Lowest level of a polyomino of 17 squares with repulsive, free and hard walls

· A · · · · · ·
· B C D E · F G
H I J K L M N ·
O · · · P Q · ·

In the union of these 17 unit squares, a particle has the energy ∫|∇ψ|² + ∮αψ², so that ∂ψ/∂n + αψ = 0 on the boundary. Here α = ∞ (hard, ψ = 0) along the right of E and the bottom of N; α = 0 (free, or Neumann) along the right of Q and the left of F; and α = 2 on every other wall. Bound the lowest eigenvalue λ, in the continuum. Which shared edges matter most to the lower bound?

Bounds are rounded outwards (lower ones down, upper ones up). Gaps and losses come from the printed bounds.

Along a straight run of squares, the energy per unit probability is at least the lowest level of an interval with the same length and end coefficients.

direction | runs | length | α at the ends | level ≥
along x | A, O | 1 | 2, 2 | 2.960
along x | BCDE | 4 | 2, ∞ | 0.491
along x | FG, PQ | 2 | 0, 2 | 0.399
along x | HIJKLMN | 7 | 2, 2 | 0.154
along y | ABI, ELP | 3 | 2, 2 | 0.631
along y | CJ, DK, HO, MQ | 2 | 2, 2 | 1.159
along y | FN | 2 | 2, ∞ | 1.651
along y | G | 1 | 2, 2 | 2.960

No square's two runs are cheaper than I's, so slicing gives λ ≥ 0.785.

From above, try a piecewise bilinear ψ with these corner values:

 ·  1  1  ·  ·  ·  ·  ·  ·
 ·  4  7  9  6  0  0  0  0
 0  6 16 18 13  0  1  0  0
 2  4  7  9  6  6  0  0  ·
 1  0  ·  ·  1  2  2  ·  ·

Summed over A to Q, ∫|∇ψ|² = (144 + 484 + 510 + 484 + 664 + 4 + 0 + 112 + 484 + 510 + 484 + 424 + 124 + 4 + 48 + 124 + 96)/6 = 2350/3 and ∫ψ² = (450 + 2680 + 5880 + 5002 + 1132 + 4 + 0 + 376 + 2680 + 5880 + 5002 + 1576 + 160 + 4 + 132 + 568 + 264)/36 = 15895/18. The integral of ψ² is 1141/3 where α = 2. So λ ≤ 27792/15895 ≤ 1.749.

Hersch's method gives each shared edge its own number p, and adds p∫ψ² over that edge to the energy on one side and −p∫ψ² on the other, which changes nothing in total. Each square then separates into intervals with these Robin coefficients at their ends (α at walls), and λ is at least the lowest square's level. The table gives each interval's two coefficients and its ground state, with rounded constants and coordinates measured within the square, and adds up the exact levels, each rounded down.

square | x ends: ground state | y ends: ground state | level ≥
A | (2, 2): cos(1.72x − 0.86) | (−1.29, 2): sinh(1.24(1−y) + 0.73) | 2.960 − 1.539 = 1.421
B | (2, −0.35): sin(0.777x + 0.37) | (−0.05, 1.29): cos(0.904y + 0.055) | 0.603 + 0.817 = 1.420
C | (0.35, −0.08): cos(0.471x − 0.64) | (0.02, 2): sin(1.09(1−y) + 0.50) | 0.221 + 1.188 = 1.409
D | (0.08, 0.37): cos(0.645x − 0.12) | (−0.11, 2): sin(0.998(1−y) + 0.46) | 0.415 + 0.996 = 1.411
E | (−0.37, ∞): sin(1.29(1−x)) | (−0.79, 2): sinh(0.515(1−y) + 0.26) | 1.668 − 0.265 = 1.403
F | (0, 1.29): cos(0.941x) | (−0.39, 2): sin(0.730(1−y) + 0.35) | 0.884 + 0.533 = 1.417
G | (−1.29, 2): sinh(1.24(1−x) + 0.73) | (2, 2): cos(1.72y − 0.86) | −1.539 + 2.960 = 1.421
H | (2, −1.13): sinh(1.05x + 0.58) | (1.29, 2): cos(1.58y − 0.68) | −1.094 + 2.509 = 1.415
I | (1.13, −0.43): sin(0.416x + 0.35) | (2, 0.05): sin(1.11y + 0.51) | 0.173 + 1.230 = 1.403
J | (0.43, −0.08): cos(0.531x − 0.68) | (2, −0.02): sin(1.06y + 0.49) | 0.282 + 1.130 = 1.412
K | (0.08, 0.02): cos(0.314x − 0.25) | (2, 0.11): sin(1.15y + 0.52) | 0.098 + 1.313 = 1.411
L | (−0.02, 0.26): cos(0.466x + 0.043) | (0.55, 0.79): cos(1.09y − 0.47) | 0.217 + 1.193 = 1.410
M | (−0.26, 1.37): sin(0.738(1−x) + 0.49) | (−0.19, 2): sin(0.933(1−y) + 0.44) | 0.544 + 0.871 = 1.415
N | (−1.37, 2): sinh(1.33(1−x) + 0.80) | (∞, 0.39): sin(1.79y) | −1.776 + 3.189 = 1.413
O | (2, 2): cos(1.72x − 0.86) | (2, −1.29): sinh(1.24y + 0.73) | 2.960 − 1.539 = 1.421
P | (2, 0.01): sin(1.08x + 0.50) | (2, −0.55): sin(0.484y + 0.24) | 1.174 + 0.234 = 1.408
Q | (−0.01, 0): cosh(0.100(1−x)) | (2, 0.19): sin(1.19y + 0.54) | −0.011 + 1.419 = 1.408

Hence λ ≥ 1.403, set by E and I. Subdividing tightens this. Each row below uses the optimal p on its grid for the lower bound, and Rayleigh–Ritz with piecewise biquadratic functions for the upper one. Graded parts grow as 1:3:5:… from both ends.

parts per side | numbers p | functions | lower | upper | gap/upper | time
1 | 20 | 91 | 1.411 | 1.543 | 8.6% | 10 ms
2 equal | 108 | 319 | 1.462 | 1.532 | 4.6% | 20 ms
4 graded | 488 | 1183 | 1.492 | 1.522 | 2.0% | 70 ms
8 graded | 2064 | 4543 | 1.505 | 1.518 | 0.86% | 0.2 s
16 graded | 8480 | 17791 | 1.5109 | 1.5155 | 0.30% | 1.2 s

The undivided squares give 1.411 with optimal p. Here one edge at a time is held at p = 0, a plain Neumann cut, and the others are re-optimized.

edge | size of its best p | λ ≥ | loss
M–N | 1.37 | 1.309 | 0.102
E–L | 0.78 | 1.321 | 0.090
A–B | 1.29 | 1.343 | 0.068
L–P | 0.54 | 1.354 | 0.057
H–I | 1.13 | 1.361 | 0.050
I–J | 0.43 | 1.386 | 0.025
D–E | 0.37 | 1.388 | 0.023
B–C | 0.35 | 1.391 | 0.020
H–O | 1.29 | 1.395 | 0.016
L–M | 0.27 | 1.396 | 0.015
F–G | 1.29 | 1.398 | 0.013
M–Q | 0.19 | 1.400 | 0.011
F–N | 0.39 | 1.403 | 0.008
D–K | 0.11 | 1.407 | 0.004

No other edge costs more than the last row.